A rational local energy for an octic potential in three dimensions

(a) A particle in three dimensions has H = −∇² + V with V = r⁸ (ħ²/2m = 1). E₀ is its lowest energy with angular momentum ℓ = 1. Bound E₀ by Barta's inequality, with a polynomial factor in the positive function, and by a trial state.
(b) As in (a), with ℓ = 3.

Bounds are rounded outwards (lower ones down, upper ones up). Gaps and percentages come from the rounded numbers as printed.

(a) Writing ψ = rYf(r), with Y a spherical harmonic, makes f a radial function in 5 dimensions, with ∇²f = f″ + 4f′/r and weight r⁴.

If f > 0 and U = Hf/f, the energy of any gf is ∫f²(g′² + Ug²) with the same weight, so E₀ ≥ inf U.

Take f = φ = e^(−r²). Then
  f′/φ = −2r
  ∇²f/φ = 4r² − 10
  U = r⁸ − 4r² + 10
  U − 7 = r⁸ − 4r² + 3 = (r² − 1)²(r⁴ + 2r² + 3) ≥ 0
so E₀ ≥ 7.

Take f = (1 + 2r²/3)φ with φ = e^(−3r²/2). Then
  f′/φ = −2r³ − 5r/3
  ∇²f/φ = 6r⁴ − 9r² − 25/3
  U = (2r¹⁰/3 + r⁸ − 6r⁴ + 9r² + 25/3)/(1 + 2r²/3)
  (2r² + 3)(U − 15/2) = 2r¹⁰ + 3r⁸ − 18r⁴ + 12r² + 5/2 = r²(r² − 9/8)²(2r⁴ + 15r²/2 + 459/32) + (153/32)(r² − 2/3)² + 453r²/2048 + 3/8 ≥ 0
so E₀ ≥ 15/2 = 7.5.

Take f = (1 + 2r²/3 + 5r⁴/3)φ with φ = e^(−5r²/2). Then
  f′/φ = −25r⁵/3 + 10r³/3 − 11r/3
  ∇²f/φ = 125r⁶/3 − 275r⁴/3 + 125r²/3 − 55/3
  U = (5r¹²/3 + 2r¹⁰/3 + r⁸ − 125r⁶/3 + 275r⁴/3 − 125r²/3 + 55/3)/(1 + 2r²/3 + 5r⁴/3)
  (5r⁴ + 2r² + 3)(U − 43/5) = 5r¹² + 2r¹⁰ + 3r⁸ − 125r⁶ + 232r⁴ − 711r²/5 + 146/5 = (r² − 1/2)²[r²(r² − 3/2)²(5r² + 22) + (127/2)(r² − 335/254)² + 2245/2032] + (1/4)(r² − 91/40)² + 99/6400 ≥ 0
so E₀ ≥ 43/5 = 8.6.

Upper bound. The mean energy of any trial state is at least E₀. The state f = e^(−ar²/2) has ⟨rⁿ⁺²⟩/⟨rⁿ⟩ = (n + 5)/(2a), and kinetic energy 5a/2. So ⟨H⟩ = 5a/2 + 3465/(16a⁴), which has a minimum near a = 3.22, and a = 3 gives E₀ ≤ 15/2 + 385/144 = 1465/144 < 10.18.

A more flexible state does better. Take f = (1 + 3r²)φ with φ = e^(−9r²/4), so that f′/φ = 3r/2 − 27r³/2. Averaging over the normalized φ², ⟨rⁿ⁺²⟩/⟨rⁿ⟩ = (n + 5)/9, so ⟨r²⟩ = 5/9, ⟨r⁴⟩ = 35/81, ⟨r⁶⟩ = 35/81, ⟨r⁸⟩ = 385/729, ⟨r¹⁰⟩ = 5005/6561 and ⟨r¹²⟩ = 25025/19683. Then
  norm = ⟨9r⁴ + 6r² + 1⟩ = 35/9 + 10/3 + 1 = 74/9
  kinetic = ⟨729r⁶/4 − 81r⁴/2 + 9r²/4⟩ = 315/4 − 35/2 + 5/4 = 125/2
  potential = ⟨9r¹² + 6r¹⁰ + r⁸⟩ = 25025/2187 + 10010/2187 + 385/729 = 36190/2187
and E₀ ≤ (125/2 + 36190/2187)/(74/9) < 9.62.

So 8.60 ≤ E₀ ≤ 9.62, a gap of 11% of the height above the bottom of the well. Numerically (uncertified) E₀ ≈ 9.460. On the same scale the lower bounds 7.00, 7.50 and 8.60 miss it by 26%, 21% and 9.1%, and the upper bounds 10.18 and 9.62 by 7.6% and 1.7%.

(b) Writing ψ = r³Yf(r), with Y a spherical harmonic, makes f a radial function in 9 dimensions, with ∇²f = f″ + 8f′/r and weight r⁸.

Take f = φ = e^(−3r²/2). Then
  f′/φ = −3r
  ∇²f/φ = 9r² − 27
  U = r⁸ − 9r² + 27
  U − 363/20 = r⁸ − 9r² + 177/20 = (r⁴ − 7/4)² + (7/2)(r² − 9/7)² + 1/560 ≥ 0
so E₀ ≥ 363/20 = 18.15.

Take f = (1 + r²/6 + 11r⁴/6)φ with φ = e^(−17r²/6). Then
  f′/φ = −187r⁵/18 + 115r³/18 − 16r/3
  ∇²f/φ = 3179r⁶/54 − 4624r⁴/27 + 201r²/2 − 48
  U = (11r¹²/6 + r¹⁰/6 + r⁸ − 3179r⁶/54 + 4624r⁴/27 − 201r²/2 + 48)/(1 + r²/6 + 11r⁴/6)
  (11r⁴ + r² + 6)(U − 62/3) = 11r¹² + r¹⁰ + 6r⁸ − 3179r⁶/9 + 7202r⁴/9 − 1871r²/3 + 164 = (r² − 3/2)²[(r² − 2/3)²(11r⁴ + 146r²/3 + 509/4) + 16(r² − 1)² + r²/27 + 1/3] + r⁶/36 + r⁴/48 ≥ 0
so E₀ ≥ 62/3 > 20.66.

Upper bound. The state f = e^(−ar²/2) has ⟨rⁿ⁺²⟩/⟨rⁿ⟩ = (n + 9)/(2a), and kinetic energy 9a/2. So ⟨H⟩ = 9a/2 + 19305/(16a⁴), which has a minimum near a = 4.04, and a = 4 gives E₀ ≤ 18 + 19305/4096 = 93033/4096 < 22.72.

So 20.66 ≤ E₀ ≤ 22.72, a gap of 9.5% of the height above the bottom of the well. Numerically (uncertified) E₀ ≈ 21.769. On the same scale the lower bounds 18.15 and 20.66 miss it by 17% and 5.1%, and the upper by 4.4%.